H in a slab of width 11, m = 2: a lower bound from the local energy, built term by term

An electron moves at distance r from a nucleus of charge 1 fixed at the origin. A hard wall confines it to −1 ≤ z ≤ 10. E is the lowest level with angular momentum 2 about the z axis. In atomic units
  H = −∇²/2 + V, with V = −1/r.
A large variational calculation gives E ≈ −0.0163849 (computed). The task is to prove a lower bound without a basis set.

The configurations are |z| ≤ r with −1 ≤ z ≤ 10. The lowest state is unique and has no nodes beyond those that its symmetry forces, so it is χ times a function of r and z, where χ = (x + iy)². As ∇²χ = 0, ∇²(χf) = χΔf, where Δf = ∇²f + 2∇χ·∇f/χ. Then
  |∇r|² = 1, |∇z|² = 1, ∇r·∇z = z/r, Δr = 6/r, Δz = 0.

The local energy of φ = χ exp(−S) is
  W = Hφ/φ = V + ΔS/2 − |∇S|²/2.
For any state ψ of this form, integration by parts gives ⟨ψ|H − W|ψ⟩ = ∫|∇ψ − ψ∇φ/φ|²/2 ≥ 0, so E ≥ inf W (Barta's inequality). Here S must be finite inside the region. It may have cusps, but no kink across a surface, which would add a delta function to W. W is concave in the coefficients of S, so optimizing them is a convex problem with one constraint for each configuration, and only a few constraints are active. Adding a multiple of f to S changes W at the rate Δf/2 − ∇S·∇f. It can raise the best bound by at most its coefficient times the sum of these rates, weighted by the active constraints' Lagrange multipliers. Limits are for ε → 0⁺. Where W diverges, the constraint is that its leading coefficient is not negative, and the rates are those of that coefficient. The rates use the printed coefficients. Multipliers and optimized values are only computed. The multipliers add up to 1, apart from those where W diverges, and negligible ones are left out. “Proved” means that W ≥ the bound, with its denominators cleared, was verified rigorously for all configurations by Bernstein subdivision. Proved bounds are rounded down, and the gaps and their percentages come from the bounds and E as printed.

Start with S = αr + βz + γ ln(1 + z) + δ ln(10 − z), for which
  W = (3α − 1)/r − α²/2 − γ/(2(1 + z)²) − δ/(2(10 − z)²) − (β + γ/(1 + z) − δ/(10 − z))²/2 − αz(β + γ/(1 + z) − δ/(10 − z))/r.
With δ = −0.5, γ = −0.6, β = −0.05 and α = 0.34, E ≥ −0.044 is proved, which leaves a gap of 0.028 to the computed E.
At the optimum, the active constraints are:
  (1) r = 1/ε + 3.6, z = 3.6 (far away, at 90° to +z): W → −α²/2 − β²/2 − 5βγ/23 + 5βδ/32 − 25γ²/1058 + 25γδ/736 − 25δ²/2048 − 25γ/1058 − 25δ/2048, multiplier 0.75
  (2) r = 8, z = 8 (along +z): multiplier 0.22
  (3) r = 0.25, z = −0.25 (along −z): multiplier 0.03
Constraint (1) lies on r = 1/ε + z, where
  W → −α²/2 − γ/(2(1 + z)²) − δ/(2(10 − z)²) − (β + γ/(1 + z) − δ/(10 − z))²/2.

Each new term comes from a scan of simple ones, with constants sized from the variational wave function. Every candidate in turn is added, with all the coefficients roughly optimized, and one is picked by how much of the gap it closes, with a penalty for a long Δf. The other candidates shown are sampled afterwards, favouring those that gain, but leaving out any that beat it or nearly tie. Pairs of the candidates shown are tried too, though some may be skipped. A pair is kept only if it looks clearly better than those tried that include the term picked and have no tiny coefficient. The search also tries dropping a term that it added earlier, or changing any constant in it. These tries are reported only when they are adopted.

Round 1. About 50 candidates are tried for a term ηf, including these:
  f = 1/(3 + r − z), Δf = −6/(r(3 + r − z)²) + 4/(3 + r − z)³ − 4z/(r(3 + r − z)³).
  f = 1/(5 + r + z), Δf = −6/(r(5 + r + z)²) + 4/(5 + r + z)³ + 4z/(r(5 + r + z)³).
  f = ln(3 + r), Δf = 6/(r(3 + r)) − 1/(3 + r)².
  f = z²/(3 + r), Δf = 2/(3 + r) − 10z²/(r(3 + r)²) + 2z²/(3 + r)³.
  f = z², Δf = 2.
  f = z⁴/(3 + r), Δf = 12z²/(3 + r) − 14z⁴/(r(3 + r)²) + 2z⁴/(3 + r)³.
With all the coefficients optimized again:
  f | rates at (1), (2), (3) | weighted sum | best η | bound
  1/(3 + r − z) | 0, −0.042, −0.70 | −0.030 | −1.8 | −0.0262
  1/(5 + r + z) | 0, 0.0017, −0.48 | −0.014 | −2.4 | −0.0287
  ln(3 + r) | 0, −0.013, 3.3 | 0.096 | 0.51 | −0.0289
  z²/(3 + r) | 0, −0.63, 0.022 | −0.14 | −0.12 | −0.0343
  z² | 1.74, −6.57, 0.429 | −0.13 | no gain (meaning under about 1% of what is left to gain)
  z⁴/(3 + r) | 0, −64, 0.084 | −14 | −0.00084 | −0.0339
Keep 1/(3 + r − z), so that S = αr + βz + γ ln(1 + z) + δ ln(10 − z) + η/(3 + r − z).
With η = −2, δ = −0.86, γ = −0.64, β = −0.094 and α = 0.296, E ≥ −0.0264 is proved, which leaves a gap of 0.010.
At the optimum, the active constraints are:
  (1) r = 11.3, z = 3.1 (at 74° to +z): multiplier 0.86
  (2) r = 10.4, z = 8.2 (at 38° to +z): multiplier 0.13
  (3) r = 0.55, z = −0.55 (along −z): multiplier 0.01
Constraint (3) lies on r = −z, where
  W = (1 − 3α)/z − γ/(2(1 + z)²) − δ/(2(10 − z)²) + 3η/(z(3 − 2z)²) + 4η/(3 − 2z)³ − (α − β − γ/(1 + z) + δ/(10 − z) − 2η/(3 − 2z)²)²/2.

Round 2. About 45 candidates are tried for a term ζf, including these:
  f = z²/(30 + r), Δf = 2/(30 + r) − 10z²/(r(30 + r)²) + 2z²/(30 + r)³.
  f = ln(3 + r).
  f = z².
  f = ln(5 + r + z), Δf = 6/(r(5 + r + z)) − 2/(5 + r + z)² − 2z/(r(5 + r + z)²).
  f = 1/(5 + r + z).
With all the coefficients optimized again:
  f | rates at (1), (2), (3) | weighted sum | best ζ | bound
  z²/(30 + r) | 0.032, −0.19, −0.040 | 0.0024 | no gain
  ln(3 + r) | −0.0030, −0.023, 0.94 | 0.0038 | 0.40 | −0.0251
  z² | 1.35, −7.72, −1.17 | 0.15 | no gain
  ln(5 + r + z) | −0.00090, −0.037, 1.1 | 0.0054 | 0.70 | −0.0240
  1/(5 + r + z) | 0.00022, 0.0017, −0.22 | −0.0018 | −4.8 | −0.0227
Keep 1/(5 + r + z), so that S = αr + βz + γ ln(1 + z) + δ ln(10 − z) + η/(3 + r − z) + ζ/(5 + r + z).
With ζ = −5, η = −1, δ = −0.8, γ = −0.9, β = −0.079 and α = 0.274, E ≥ −0.0229 is proved, which leaves a gap of 0.0065.
At the optimum, the active constraints are:
  (1) r = 10.2, z = 2.6 (at 75° to +z): multiplier 0.738
  (2) r = 9.7, z = 7.7 (at 37° to +z): multiplier 0.26
  (3) r = 0.76, z = −0.76 (along −z): multiplier 0.002

Round 3. About 45 candidates are tried for a term κf, including these:
  f = z³/(3 + r)², Δf = 6z/(3 + r)² − 24z³/(r(3 + r)³) + 6z³/(3 + r)⁴.
  f = ln(200 + r²), Δf = 14/(200 + r²) − 4r²/(200 + r²)².
  f = 1/(10 + r − z), Δf = −6/(r(10 + r − z)²) + 4/(10 + r − z)³ − 4z/(r(10 + r − z)³).
  f = z³/(10 + r)², Δf = 6z/(10 + r)² − 24z³/(r(10 + r)³) + 6z³/(10 + r)⁴.
With all the coefficients optimized again:
  f | rates at (1), (2), (3) | weighted sum | best κ | bound
  z³/(3 + r)² | 0.057, −0.32, 0.40 | −0.040 | −0.034 | −0.0219
  ln(200 + r²) | 0.0044, −0.0068, 0.0036 | 0.0015 | 2.2 | −0.0210
  1/(10 + r − z) | 0.000557, −0.00164, 0.0351 | 0.000055 | 3.6 | −0.0226
  z³/(10 + r)² | 0.025, −0.13, 0.045 | −0.015 | −0.081 | −0.0220
Keep ln(200 + r²), so that S = αr + βz + γ ln(1 + z) + δ ln(10 − z) + η/(3 + r − z) + ζ/(5 + r + z) + κ ln(200 + r²).
With κ = 2, ζ = −8, η = −2, δ = −0.88, γ = −0.93, β = −0.078 and α = 0.123, E ≥ −0.0212 is proved, which leaves a gap of 0.0048.
At the optimum, the active constraints are:
  (1) r = 14.2, z = 2.6 (at 79° to +z): multiplier 0.4891
  (2) r = 10.5, z = 7.7 (at 43° to +z): multiplier 0.27
  (3) r = 6.2, z = 2.5 (at 66° to +z): multiplier 0.24
  (4) r = 0.82, z = −0.82 (along −z): multiplier 0.0009

Round 4. About 45 candidates are tried for a term νf, including these:
  f = rz, Δf = 8z/r. It makes ε²W → −ν²/2 at r = 1/ε, z = 0, so ν = 0.
  f = z³/r², Δf = 6z/r² − 18z³/r⁴.
  f = z/(500 + r²), Δf = 8r²z/(500 + r²)³ − 18z/(500 + r²)².
  f = ln(50 + r² − z²), Δf = 12/(50 + r² − z²) − 4r²/(50 + r² − z²)² + 4z²/(50 + r² − z²)².
  f = ln(20 + z²), Δf = 2/(20 + z²) − 4z²/(20 + z²)².
  f = z²/(3 + r).
  f = z²/(10 + r), Δf = 2/(10 + r) − 10z²/(r(10 + r)²) + 2z²/(10 + r)³.
With all the coefficients optimized again:
  f | rates at (1), (2), (3), (4) | weighted sum | best ν | bound
  z³/r² | 0.054, −0.42, 0.18, 13 | −0.032 | −0.012 | −0.0208
  z/(500 + r²) | 0.00022, −0.00063, 0.00014, 0.011 | −0.000019 | −87 | −0.0201
  ln(50 + r² − z²) | −0.015, 0.017, 0.024, 0.12 | 0.0031 | 0.22 | −0.0206
  ln(20 + z²) | 0.049, −0.083, 0.039, −0.39 | 0.011 | 0.10 | −0.0202
  z²/(3 + r) | 0.10, −0.36, 0.13, −2.1 | −0.019 | −0.016 | −0.0209
  z²/(10 + r) | 0.074, −0.25, 0.081, −0.74 | −0.013 | −0.020 | −0.0209
Keep z/(500 + r²), so that S = αr + βz + γ ln(1 + z) + δ ln(10 − z) + η/(3 + r − z) + ζ/(5 + r + z) + κ ln(200 + r²) + νz/(500 + r²).
With ν = −90, κ = 2, ζ = −12, η = −0.8, δ = −0.79, γ = −0.97, β = 0.062 and α = 0.112, E ≥ −0.0203 is proved, which leaves a gap of 0.0039.
At the optimum, the active constraints are:
  (1) r = 10.8, z = 2.3 (at 78° to +z): multiplier 0.3496
  (2) r = 14.8, z = 4.6 (at 72° to +z): multiplier 0.32
  (3) r = 10.1, z = 8.1 (at 37° to +z): multiplier 0.17
  (4) r = 5.6, z = 2.2 (at 67° to +z): multiplier 0.16
  (5) r = 0.88, z = −0.88 (along −z): multiplier 0.0004

Round 5. About 35 candidates are tried for a term τf, including these:
  f = r² − z², Δf = 12. It makes ε²W → −2τ² at r = 1/ε, z = 0, so τ = 0.
  f = z³, Δf = 6z.
  f = z⁴/(3 + r).
  f = z/(3 + r), Δf = 2z/(3 + r)³ − 8z/(r(3 + r)²).
  f = r², Δf = 14. It makes ε²W → −2τ² at r = 1/ε, z = 0, so τ = 0.
With all the coefficients optimized again:
  f | rates at (1), (2), (3), (4), (5) | weighted sum | best τ | bound
  z³ | 9.8, 13, −71, 8.5, 17 | −3.1 | −0.000090 | −0.0199
  z⁴/(3 + r) | 2.9, 6.5, −51, 3.7, −4.6 | −5.0 | −0.00040 | −0.0190
  z/(3 + r) | 0.0125, −0.000146, −0.0280, 0.00401, 1.91 | 0.00097 | 1.1 | −0.0195
Keep z⁴/(3 + r), so that S = αr + βz + γ ln(1 + z) + δ ln(10 − z) + η/(3 + r − z) + ζ/(5 + r + z) + κ ln(200 + r²) + νz/(500 + r²) + τz⁴/(3 + r).
With τ = −0.0004, ν = −70, κ = 1, ζ = −8, η = −0.2, δ = −0.967, γ = −0.955, β = 0.0132 and α = 0.1919, E ≥ −0.0191 is proved, which leaves a gap of 0.0027.
At the optimum, the active constraints are:
  (1) r = 13.3, z = 4.7 (at 69° to +z): multiplier 0.6891
  (2) r = 9.1, z = 1.8 (at 79° to +z): multiplier 0.18
  (3) r = 5.3, z = 2.9 (at 57° to +z): multiplier 0.1
  (4) r = 9.1, z = 9.1 (along +z): multiplier 0.03
  (5) r = 0.83, z = −0.83 (along −z): multiplier 0.0009

Round 6. Try other constants in the term 1/(5 + r + z), written as 1/(k + r + z):
  k = 1: −0.01848
  k = 2: −0.01843
  k = 10: −0.02001
  k = 30: −0.02251
Keep k = 2, so that S = αr + βz + γ ln(1 + z) + δ ln(10 − z) + η/(3 + r − z) + ζ/(2 + r + z) + κ ln(200 + r²) + νz/(500 + r²) + τz⁴/(3 + r).
With τ = −0.00034, ν = −40, κ = 1.2, ζ = −3.3, η = −0.5, δ = −0.95, γ = −0.985, β = −0.0175 and α = 0.192, E ≥ −0.0185 is proved, which leaves a gap of 0.0021.
At the optimum, the active constraints are:
  (1) r = 13, z = 5 (at 67° to +z): multiplier 0.49997
  (2) r = 10.8, z = 6 (at 56° to +z): multiplier 0.23
  (3) r = 9.5, z = 0.8 (at 85° to +z): multiplier 0.16
  (4) r = 5, z = 2.2 (at 64° to +z): multiplier 0.09
  (5) r = 9.1, z = 9.1 (along +z): multiplier 0.02
  (6) r = 0.945, z = −0.945 (along −z): multiplier 0.00003

Round 7. About 40 candidates are tried for a term ξf, including these:
  f = r². It makes ε²W → −2ξ² at r = 1/ε, z = 0, so ξ = 0.
  f = z³/(10 + r)².
  f = z/(3 + r).
  f = z⁴/(30 + r), Δf = 12z²/(30 + r) − 14z⁴/(r(30 + r)²) + 2z⁴/(30 + r)³.
  f = ln(3 + r).
  f = 1/(20 + r − z), Δf = −6/(r(20 + r − z)²) + 4/(20 + r − z)³ − 4z/(r(20 + r − z)³).
With all the coefficients optimized again:
  f | rates at (1), (2), (3), (4), (5), (6) | weighted sum | best ξ | bound
  z³/(10 + r)² | 0.0177, −0.00819, 0.00872, 0.0316, −0.566, 0.367 | −0.00010 | no gain
  z/(3 + r) | −0.00296, −0.0118, 0.0384, −0.00116, −0.0449, 3.74 | 0.0011 | 0.69 | −0.01802
  z⁴/(30 + r) | 2.7, 1.6, 0.12, 0.96, −71, −1.8 | 0.40 | 0.0043 | −0.01763
  ln(3 + r) | −0.0050, −0.0045, 0.0017, 0.044, −0.068, −3.8 | −0.00078 | −0.56 | −0.01805
  1/(20 + r − z) | 0.000044, −0.00017, 0.00059, −0.00046, −0.00082, 0.070 | 0.000022 | 16 | −0.01829
Keep z⁴/(30 + r), so that S = αr + βz + γ ln(1 + z) + δ ln(10 − z) + η/(3 + r − z) + ζ/(2 + r + z) + κ ln(200 + r²) + νz/(500 + r²) + τz⁴/(3 + r) + ξz⁴/(30 + r).
With ξ = 0.0043, τ = −0.00185, ν = −32, κ = 0.8, ζ = −1.8, η = −0.1, δ = −0.94, γ = −0.973, β = −0.0275 and α = 0.234, E ≥ −0.01769 is proved, which leaves a gap of 0.0013.

In all, S = 0.234r − 0.0275z − 0.973 ln(1 + z) − 0.94 ln(10 − z) − 0.1/(3 + r − z) − 1.8/(2 + r + z) + 0.8 ln(200 + r²) − 32z/(500 + r²) − 0.00185z⁴/(3 + r) + 0.0043z⁴/(30 + r)
gives E ≥ −0.01769. The gap is 4.7% of the first one. Optimized, all the terms give −0.01763, and leaving out one that was added earlier would give:
  without 1/(3 + r − z): −0.01765
  without 1/(2 + r + z): −0.0249
  without ln(200 + r²): −0.01801
  without z/(500 + r²): −0.0187
  without z⁴/(3 + r): −0.0187